Driven two-photon Jaynes–Cummings model: bounds on ⟨a†a⟩

A doublet (σz = ±1, σ₊ = σ₋† = |↑⟩⟨↓|) couples to an untruncated oscillator a. In units of a's quantum,
H = a†a + 0.1σz + 0.4(a²σ₊ + a†²σ₋) + 0.25(σ₊ + σ₋).
Enclose ⟨a†a⟩ in the lowest of the states that H connects to |0,↓⟩ (no quanta).

Bounds are rounded outwards (lower ones down, upper ones up), and pivots are rounded down. Widths come from the printed numbers.

a²σ₊ annihilates |0,↓⟩, and σ₊ and a†²σ₋ alternately generate |0,↓⟩, |0,↑⟩, |2,↓⟩, |2,↑⟩, |4,↓⟩, …. In this chain d(n) = ⟨n|H|n⟩ and β(n) = ⟨n−1|H|n⟩², counting sites from 0.
|2j,↓⟩: d(2j) = 2j − 0.1, β(2j) = 0.16(2j)(2j−1).
|2j,↑⟩: d(2j+1) = 2j + 0.1, β(2j+1) = 0.0625.
Thus d = −0.1, 0.1, 1.9, 2.1, 3.9, 4.1, 5.9, 6.1, … and β = 0, 0.0625, 0.32, 0.0625, 1.92, 0.0625, 4.8, 0.0625, ….

The lowest state is a trial state for H + εa†a, whose lowest level therefore obeys E(ε) ≤ E(0) + ε⟨a†a⟩. So E(0) is needed from above, and E(±ε) from below. The state ψ = (50, −45, 12, −1) has Σψ² = 4670 and Σdψ² = −250 + 202.5 + 273.6 + 2.1 = 228.2, and the links subtract 2(2250√0.0625 + 540√0.32 + 12√0.0625) ≥ 1741.94, so ⟨H⟩ ≤ (228.2 − 1741.94)/4670 ≤ −0.3241. Its own value of a†a, (288 + 2)/4670 ≈ 0.0621, is no bound.

For ε = 0.05, d(2j) = 2.1j − 0.1 and d(2j+1) = 2.1j + 0.1. For any weight q > 0, a link can lower the energy by at most qψ(n)² + (β/q)ψ(n−1)², by a completed square. So H ≥ diag R, with R(n) = d(n) − q(n) − β(n+1)/q(n+1) and q(0) = 0. The weights q(2j) = 0.8(2j) and q(2j+1) = 1.25 give
R(2j) = 2.1j − 0.1 − 0.8(2j) − 0.05 = 0.5j − 0.15,
R(2j+1) = 2.1j + 0.1 − 1.25 − 0.2(2j+1) = 1.7j − 1.35.
Beyond site 3, R(n) ≥ R(4) = 0.85 ≥ x = −0.3218, so there the pivots of H − x, eliminated inwards by p(n) = d(n) − x − β(n+1)/p(n+1), are at least q(n). From q(4) = 3.2, rounding down:
p(3): 2.5218 − 1.92/3.2 → 1.9218
p(2): 2.3218 − 0.0625/1.9218 → 2.2892
p(1): 0.4218 − 0.32/2.2892 → 0.282
p(0): 0.2218 − 0.0625/0.282 → 0.0001
All are positive, so E(0.05) ≥ −0.3218.

For ε = −0.05, d(2j) = 1.9j − 0.1 and d(2j+1) = 1.9j + 0.1. The same q gives R(2j) = 0.3j − 0.15 and R(2j+1) = 1.5j − 1.35. Beyond site 3, R(n) ≥ R(4) = 0.45 ≥ x = −0.3278, and from q(4) = 3.2:
p(3): 2.3278 − 1.92/3.2 → 1.7278
p(2): 2.1278 − 0.0625/1.7278 → 2.0916
p(1): 0.4278 − 0.32/2.0916 → 0.2748
p(0): 0.2278 − 0.0625/0.2748 → 0.0003
So E(−0.05) ≥ −0.3278.

Hence ⟨a†a⟩ ≥ (−0.3218 + 0.3241)/0.05 = 0.046 and ⟨a†a⟩ ≤ (−0.3241 + 0.3278)/0.05 = 0.074. With more digits in the energies, and ⟨a†a⟩ ≈ 0.0588 as the scale:
last site kept | ε | lower | upper | width/⟨a†a⟩
1 | ±0.1 | −0.81 | 0.81 | 28
1 | ±0.01 | −8.1 | 8.1 | 276
1 | ±0.001 | −81 | 81 | 2755
3 | ±0.1 | 0.050 | 0.069 | 0.32
3 | ±0.01 | 0.033 | 0.084 | 0.87
3 | ±0.001 | −0.19 | 0.31 | 8.5
7 | ±0.1 | 0.053 | 0.066 | 0.22
7 | ±0.01 | 0.0581 | 0.0595 | 0.024
7 | ±0.001 | 0.05873 | 0.05886 | 0.0022

The curvature −E″(0) ≈ 0.12 adds about 0.12|ε| to the width at small ε, while errors in the energies are divided by |ε|. From the row with last site 7 and ε = ±0.001, 0.05873 ≤ ⟨a†a⟩ ≤ 0.05886.